Bound states of a network with three attractive vertices and two leads

The wires are AB, AC, BE, BK, CD, DG, EF, EI, FH, GH, GI, HJ, JK, JM, KL of length 1. Half-infinite leads start at B and H. A continuous ψ has the energy ∫ψ′² + Σαψ(vertex)², with α = −1 at G; α = −1/2 at D and H; α = 0 at B, J and K; α = 1 at A, C and E; α = 2 at L and M; α = 3 at F and I. Count the levels λ = −κ² below the continuum, and bound them.

Bounds on λ and κ are rounded outwards (lower ones down, upper ones up).

For given vertex values, named after the vertices, the least energy is approached with ψ linear on the wires and nearly constant on the leads:

3A² + 3B² + 3C² + 3D²/2 + 4E² + 5F² + 2G² + 5H²/2 + 5I² + 3J² + 3K² + 3L² + 3M² − 2AB − 2AC − 2BE − 2BK − 2CD − 2DG − 2EF − 2EI − 2FH − 2GH − 2GI − 2HJ − 2JK − 2JM − 2KL
= 3(L − K/3)² + 3(M − J/3)² + 3(A − B/3 − C/3)² + (8/3)(C − B/8 − 3D/8)² + (9/8)(D − B/9 − 8G/9)² + 5(F − E/5 − H/5)² + 5(I − E/5 − G/5)² + (8/3)(J − 3H/8 − 3K/8)² + (55/24)(K − 24B/55 − 9H/55)² + (2153/990)(B − 990E/2153 − 110G/2153 − 162H/2153)² + (33804/10765)(E − 901G/11268 − 2963H/33804)² + (16627/18780)(G − 58051H/49881)² + (62657/99762)H².

No square is negative, so nothing lies below zero.

Cutting every wire at its midpoint lowers all levels, and forcing ψ = 0 at a vertex's neighbours raises the lowest. Either way, each attractive vertex is left at the centre of a star, whose κ solves one equation.

vertex | cut star | pinned star
D | κ[2 tanh(κ/2)] = 1/2, κ ≤ 0.723 | unbound: Σ1/ℓ = 2 ≥ 1/2
G | κ[3 tanh(κ/2)] = 1, κ ≤ 0.84 | unbound: Σ1/ℓ = 3 ≥ 1
H | κ[1 + 3 tanh(κ/2)] = 1/2, κ ≤ 0.335 | unbound: Σ1/ℓ = 3 ≥ 1/2

So the stars only exclude levels below −0.706.

With R the inverse of the zero-energy form's matrix, changing one α by −1/Rᵥᵥ makes that form singular, and a level passes through zero.

vertex | α | Rᵥᵥ | the count becomes
A | 1 | 0.5654 | 1 for α < about −0.769
B | 0 | 0.6114 | 1 for α < about −1.64
C | 1 | 0.9380 | 1 for α < about −0.0661
D | −1/2 | 3.592 | 1 for α < about −0.778
E | 1 | 0.3777 | 1 for α < about −1.65
F | 3 | 0.3018 | 1 for α < about −0.313
G | −1 | 3.286 | 1 for α < about −1.30
H | −1/2 | 1.592 | 1 for α < about −1.13
I | 3 | 0.38056 | 1 for α < about 0.372
J | 0 | 0.8054 | 1 for α < about −1.24
K | 0 | 0.6449 | 1 for α < about −1.55
L | 2 | 0.4050 | 1 for α < about −0.469
M | 2 | 0.4228 | 1 for α < about −0.365